A particle in a polyiamond of 25 triangles

·· ·· ·· ·· ▲A ▼B ·· ··
▼C ▲D ▼E ▲F ▼G ▲H ▼I ▲J
·· ▼K ▲L ▼M ▲N ▼O ▲P ··
▼Q ▲R ▼S ▲T ▼U ▲V ▼W ··
·· ▼X ·· ·· ·· ▼Y ·· ··

These equilateral triangles of side 1 are joined along their common edges. Bound the lowest eigenvalue λ₁ of the continuum −∇² with hard walls. Then enclose the next levels.

Bounds are rounded outwards (lower ones down, upper ones up), and the tabulated levels μ are rounded down. Gaps and ratios come from the printed bounds.

The area is 25√3/4, so Faber–Krahn gives λ₁ ≥ 1.678. Along the three lattice directions, chord lengths ℓ are at most (5, 4, 4) in F; (5, 4, 3) in G, M and S; (4, 4, 3) in U. Each chord costs at least π²/ℓ², |∇ψ|² is 2/3 of the three squared derivatives' sum, and no triangle, listed or not, has a smaller Σ1/ℓ² than the first, so λ₁ ≥ (2π²/3)(1/25 + 1/16 + 1/16) ≥ 1.085.

Crouzeix–Raviart functions are linear on each triangle and match only at edge midpoints. Their lowest level μ obeys μu = 16u − 4s, where s sums u over the other edges of an edge's two triangles. By Collatz–Wielandt, the largest s/u for any positive u on the 28 inner edges bounds μ from below:

edge | u | s | s/u ≤
AB | 11 | 38 | 3.455
AG | 38 | 11 + 64 + 58 = 133 | 3.500
CD | 14 | 25 + 24 = 49 | 3.500
DE | 25 | 14 + 24 + 48 = 86 | 3.440
DK | 24 | 14 + 25 + 45 = 84 | 3.500
EF | 48 | 25 + 64 + 79 = 168 | 3.500
FG | 64 | 38 + 48 + 79 + 58 = 223 | 3.485
FM | 79 | 48 + 64 + 77 + 88 = 277 | 3.507
GH | 58 | 38 + 64 + 38 + 63 = 203 | 3.500
HI | 38 | 58 + 63 + 11 = 132 | 3.474
HO | 63 | 58 + 38 + 78 + 47 = 221 | 3.508
IJ | 11 | 38 | 3.455
KL | 45 | 24 + 77 + 57 = 158 | 3.512
LM | 77 | 79 + 45 + 57 + 88 = 269 | 3.494
LS | 57 | 45 + 77 + 37 + 41 = 200 | 3.509
MN | 88 | 79 + 77 + 78 + 75 = 309 | 3.512
NO | 78 | 63 + 88 + 75 + 47 = 273 | 3.500
NU | 75 | 88 + 78 + 47 + 49 = 262 | 3.494
OP | 47 | 63 + 78 + 22 = 163 | 3.469
PW | 22 | 47 + 27 = 74 | 3.364
QR | 15 | 37 + 15 = 52 | 3.467
RS | 37 | 57 + 15 + 15 + 41 = 128 | 3.460
RX | 15 | 15 + 37 = 52 | 3.467
ST | 41 | 57 + 37 + 47 = 141 | 3.440
TU | 47 | 75 + 41 + 49 = 165 | 3.511
UV | 49 | 75 + 47 + 27 + 22 = 171 | 3.490
VW | 27 | 22 + 49 + 22 = 93 | 3.445
VY | 22 | 49 + 27 = 76 | 3.455

So μ ≥ 16 − 4×309/88 = 43/22, from MN. Liu's bound 1/λ₁ ≤ 1/μ + (0.1893h)² allows for what such functions miss on triangles of side h. With h = 1 it gives λ₁ ≥ 1.826. From above, take a continuous piecewise linear ψ with these values on the lattice with h = 1/2, where dots lie on the wall:

                     ·   ·   ·
                   ·   1   ·
 ·   ·   ·   ·   ·   4   ·   ·   ·
   ·   2   6   9  11   9   4   1   ·
     ·   6  13  17  17  11   ·   ·   ·
       ·   9  17  20  17   9   ·
 ·   ·   ·  11  16  17  13   6   ·
   ·   1   4   8  10  10   6   ·
     ·   1   ·   ·   ·   3   ·
       ·   ·           ·   ·
         ·               ·

With Σψ² = 3599 and Σψψ′ = 9130 over neighbouring pairs, λ₁ ≤ 32(10797 − 9130)/(10797 + 9130) ≤ 2.677. On finer meshes, the same two methods give:

h | edges | μ | lower | upper | gap/upper | time
1/2 | 131 | 2.2759 | 2.230 | 2.671 | 17% | 10 ms
1/4 | 562 | 2.374 | 2.361 | 2.516 | 6.2% | 20 ms
1/8 | 2324 | 2.412 | 2.408 | 2.466 | 2.4% | 50 ms
1/16 | 9448 | 2.426828 | 2.426 | 2.448 | 0.90% | 0.8 s (also bounding λ₂ to λ₉)

The finest mesh also proves λ₂ ≥ ρ = 5.63. For a normalized trial state u of energy Λ < ρ and a field σ with div σ = −Λu, let η² = ∫|σ − ∇u|². Lehmann–Goerisch gives 1/λ₁ ≤ 1/Λ + ρη²/(Λ²(ρ − Λ)).

degree | triangles | η² | lower | upper Λ | gap/upper | time
2 | 100 | 0.0394 | 2.396 | 2.465 | 2.8% | 20 ms
4 | 100 | 0.0097 | 2.425 | 2.443 | 0.74% | 20 ms
2 | 220, graded | 0.0058 | 2.431 | 2.442 | 0.45% | 20 ms
4 | 340, graded | 4.7×10⁻⁵ | 2.436818 | 2.4369011 | 0.0034% | 70 ms

With λ₆ ≥ 11.7 and five trial states of degree 4, the matrix form of the same bound gives:

level | Liu, h = 1/16 | lower | upper | upper over λ₁'s
2 | 5.635 | 5.65359 | 5.65381 | 2.32
3 | 6.141 | 6.18723 | 6.18805 | 2.54
4 | 8.772 | 8.81331 | 8.81432 | 3.62
5 | 10.75 | 10.8188 | 10.8262 | 4.44